Weighted cluster bounds for the Hubbard model with correlated hopping on the distorted diamond chain at n = 1

Spin-½ electrons move on an infinite one-dimensional lattice with sites A, B and C in each cell. Each cell's bonds, with the far end's cell offset in brackets, are of two types:
  α (strong sides): A–B, C–A(1), with t = 1, κ = 0.6
  β (weak sides): A–C, B–A(1), with t = 0.7, κ = 0.42
Coordination numbers are 4 for A, and 2 for B and C.

  H = Σ_bonds [−t T_ij + κ(X_ij + X_ji)] + Σ_sites U d_i,

with T_ij = Σ_σ (c†_iσ c_jσ + h.c.), n_i = n_i↑ + n_i↓, d_i = n_i↑ n_i↓ and X_ij = Σ_σ (c†_iσ c_jσ + h.c.) n_i,−σ. Here U = 2. There is n = 1 electron per site, and e is the ground-state energy per site. How well do clusters of 2 to 7 sites bound e from below?

Bounds are rounded outwards (lower ones down, upper ones up), and levels are rounded down unless marked “about”. Unless stated otherwise, gaps and percentages come from the printed numbers.

Single bonds. Sharing each site's terms equally among its bonds writes H − μ Σ n_i, with μ = 1.5, as a sum of two-site operators h.
  α, 2 per cell (1 = A, 2 = B): h = −T_12 + 0.6(X_12 + X_21) + 0.5 d_1 + d_2 − 0.375 n_1 − 0.75 n_2. Its covalent and two ionic singlets form [[−1.125, −0.4√2, −0.4√2], [−0.4√2, −0.25, 0], [−0.4√2, 0, −0.5]]. With N = 0 to 4 electrons the lowest levels are 0, −0.5625 − 0.0625√265 ≥ −1.5800, −1.6372, −0.9375 − 0.0125√281 ≥ −1.1471 and −0.75.
  β, 2 per cell (1 = A, 2 = C): h = −0.7 T_12 + 0.42(X_12 + X_21) + 0.5 d_1 + d_2 − 0.375 n_1 − 0.75 n_2. Its covalent and two ionic singlets form [[−1.125, −0.28√2, −0.28√2], [−0.28√2, −0.25, 0], [−0.28√2, 0, −0.5]]. The levels are 0, −1.2872, −1.4273, −1.0909 and −0.75.
A cell has ⟨Σ n_i⟩ = 3, so e ≥ [2 × (−1.6372) + 2 × (−1.4273) + 1.5 × 3]/3 = −0.5430.

Upper bounds come from trial states. Uncorrelated sites, filled at random so as to minimize just the on-site terms, have energy 0. A Hartree–Fock state (local spins up to 0.45, a net spin of 0.17 per site) gives e ≤ −0.1474. Matrix-product states of bond dimension 16, 40 and 100 give e ≤ −0.1765, −0.1770 and −0.1771, the last with Sᶻ = 1/2 per cell. A gap is the distance from a lower bound to −0.1771, relative to the energy 0.1771 gained over the uncorrelated sites.

Anderson's clusters. Averaging a ground state over the lattice's symmetries keeps its energy and gives equivalent terms equal means. The equivalent sites are B ~ C. So if a cluster operator h has the same total coefficient, for each type of term, as one cell of H − μ Σ n_i, then 3e − 3μ = ⟨h⟩, which is at least the lowest level λ of h over all sectors of particle number and Sᶻ. Each bound has its own best μ, and a cluster's means refer to a mixture of the lowest states of h with the right density. The table gives the lower bound on e when each total is shared equally, and when the shares are optimized. Sites are named by position, so B1 is site B of cell 1.
row | sites | shape | bonds | largest sector | equal weights | optimized | gap | seconds
(a) | A0 B0 C0 | path | 1α 1β | 9 | −0.3634 | −0.3512 | 98% | <0.1
(b) | A0 B0 A1 | path | 1α 1β | 9 | −0.3428 | −0.3378 | 91% | <0.1
(c) | A0 B0 C0 A1 | 4-ring | 2α 2β | 36 | −0.2648 | −0.2648 | 50% | <0.1
(d) | A0 B0 C0 A1 B1 | 4-ring, one dangling site | 3α 2β | 100 | −0.2355 | −0.2139 | 21% | 0.3
(e) | C0 A1 B1 C1 A2 B2 | 4-ring, two dangling sites | 4α 2β | 400 | −0.2347 | −0.2036 | 15% | 0.4
(f) | A0 B0 C0 A1 B1 C1 | 4-ring, two dangling sites | 3α 3β | 400 | −0.2407 | −0.2012 | 14% | 2
(g) | A0 B0 C0 A1 B1 C1 A2 | two 4-rings | 4α 4β | 1225 | −0.2260 | −0.1921 | 8.5% | 1
With equal weights (f) loses to some smaller cluster. Optimized, (d) with 5 sites beats every equal-weight row.

Number the sites as listed, from 1. Row (a) has bonds α 12, β 13. Its optimized weights, at μ = 1.77, round to
  h = −2 T_12 − 1.4 T_13 + 1.2 X_12 + 1.2 X_21 + 0.84 X_13 + 0.84 X_31 + 2 d_1 + 3.16 d_2 + 0.84 d_3 − 1.77 n_1 − 2.63 n_2 − 0.91 n_3.
With 0, 1, 2, … electrons the lowest levels are about 0.00, −4.48, −6.356, −6.363, −6.315, −5.46, −4.62. The proved minimum gives e ≥ [−6.3634 + 1.77 × 3]/3 ≥ −0.3512.

Row (d) has bonds α 12 34 45, β 13 24. Its optimized weights, at μ = 1.75, round to
  h = −0.65 T_12 − 0.92 T_34 − 0.43 T_45 − 0.63 T_13 − 0.77 T_24 + 0.39 X_12 + 0.52 X_43 + 0.29 X_45 + 0.47 X_21 + 0.54 X_34 + 0.19 X_54 + 0.39 X_13 + 0.45 X_42 + 0.4 X_24 + 0.44 X_31 + 0.34 d_1 + 1.66 d_4 + 1.65 d_2 + 1.92 d_3 + 0.43 d_5 − 0.36 n_1 − 1.39 n_4 − 1.5 n_2 − 1.74 n_3 − 0.26 n_5.
The levels are about 0.00, −2.94, −4.95, −5.65, −5.889, −5.895, −5.883, −5.74, −5.54, −4.97, −4.50. The proved minimum gives e ≥ [−5.8948 + 1.75 × 3]/3 ≥ −0.2150. A separate certificate, not shown, has less rounded coefficients, and its own minimum over all particle numbers gives −0.2139.

Row (e) has bonds α 12 23 45 56, β 24 35. Its optimized weights, at μ = 1.86, round to
  h = −0.51(T_12 + T_56)/2 − 1.49(T_23 + T_45)/2 − 1.4(T_24 + T_35)/2 + 0.36(X_21 + X_56)/2 + 0.84(X_23 + X_54)/2 + 0.25(X_12 + X_65)/2 + 0.95(X_32 + X_45)/2 + 0.84(X_24 + X_53)/2 + 0.84(X_35 + X_42)/2 + 2(d_2 + d_5)/2 + 0.23(d_1 + d_6)/2 + 3.77(d_3 + d_4)/2 − 1.86(n_2 + n_5)/2 − 0.2(n_1 + n_6)/2 − 3.52(n_3 + n_4)/2.
The levels are about 0.00, −2.86, −4.99, −5.68, −6.12, −6.182, −6.193, −6.180, −6.148, −6.04, −5.98, −5.55, −5.16. The proved minimum gives e ≥ [−6.1932 + 1.86 × 3]/3 = −0.2044. A separate certificate with less rounded coefficients gives −0.2036.

Row (g) has bonds α 12 34 45 67, β 13 24 46 57. In its certificate, at μ = 1.8, h is the sum over rows of the coefficient times the average of the operators.
operators | equal share | mean at equal shares (uncertified) | optimized coefficient, rounded
T_ij on α bonds, total −2:
  T_12, T_67 | 1/2 | 1.37 | −0.34
  T_34, T_45 | 1/2 | 1.02 | −1.66
T_ij on β bonds, total −1.4:
  T_13, T_57 | 1/2 | 0.18 | −0.53
  T_24, T_46 | 1/2 | 0.19 | −0.87
d_i on A, total 2:
  d_1, d_7 | 2/3 | 0.08 | 0.2
  d_4 | 1/3 | 0.06 | 1.8
d_i on B and C, total 4:
  d_2, d_6 | 1/2 | 0.10 | 1.05
  d_3, d_5 | 1/2 | 0.11 | 2.95
X_ij on α bonds with i on A, total 1.2:
  X_12, X_76 | 1/2 | 0.62 | 0.18
  X_43, X_45 | 1/2 | 0.37 | 1.02
X_ij on α bonds with i on B and C, total 1.2:
  X_21, X_67 | 1/2 | 0.74 | 0.27
  X_34, X_54 | 1/2 | 0.59 | 0.93
X_ij on β bonds with i on A, total 0.84:
  X_13, X_75 | 1/2 | −0.004 | 0.28
  X_42, X_46 | 1/2 | 0.0004 | 0.56
X_ij on β bonds with i on B and C, total 0.84:
  X_24, X_64 | 1/2 | 0.01 | 0.45
  X_31, X_57 | 1/2 | 0.04 | 0.39
n_i on A, total −1.8:
  n_1, n_7 | 2/3 | 0.98 | −0.2
  n_4 | 1/3 | 0.85 | −1.6
n_i on B and C, total −3.6:
  n_2, n_6 | 1/2 | 1.02 | −1.03
  n_3, n_5 | 1/2 | 1.05 | −2.57
The levels are about 0.00, −2.74, −4.29, −5.12, −5.69, −5.91, −5.976, −5.977, −5.977, −5.973, −5.943, −5.87, −5.70, −5.22, −4.80. The proved minimum gives e ≥ [−5.9774 + 1.8 × 3]/3 ≥ −0.1925. A separate certificate with less rounded coefficients gives −0.1921. Equal weights let ⟨T_12⟩ exceed ⟨T_34⟩ by 0.35, and the optimum brings both to about 0.91.

Reweighting (g) gains 0.0339, or 69% of its gap at equal weights. By the unrounded bounds of separate runs, reweighting only X_ij gives 24% of that gain, only T_ij gives 18%, only n_i gives 9% and only d_i gives 1%. Reweighting all but X_ij gives 66%, all but T_ij gives 59%, all but n_i gives 33% and all but d_i gives 38%.

The gap 0.0150 of (g) splits among the terms of H by the difference of their uncertified means:
term | coefficient per site | mean in the bound | in the best trial state | part of the gap
T_ij on α bonds | −2/3 | 0.90523 | 0.90707 | −0.0012
T_ij on β bonds | −7/15 | 0.40424 | 0.31427 | 0.0420
d_i on A | 2/3 | 0.06699 | 0.06856 | 0.0010
d_i on B and C | 4/3 | 0.09071 | 0.07689 | −0.0184
X_ij on α bonds with i on A | 0.4 | 0.37110 | 0.38685 | 0.0063
X_ij on α bonds with i on B and C | 0.4 | 0.49270 | 0.50934 | 0.0067
X_ij on β bonds with i on A | 0.28 | 0.12015 | 0.09765 | −0.0063
X_ij on β bonds with i on B and C | 0.28 | 0.19752 | 0.14363 | −0.0151

Result: −0.1921 ≤ e ≤ −0.1771, a gap of 8.5%. The lower bound comes from the separate certificate for row (g). The best mean-field energy found, −0.1474, is too high by 0.0297 to 0.0447.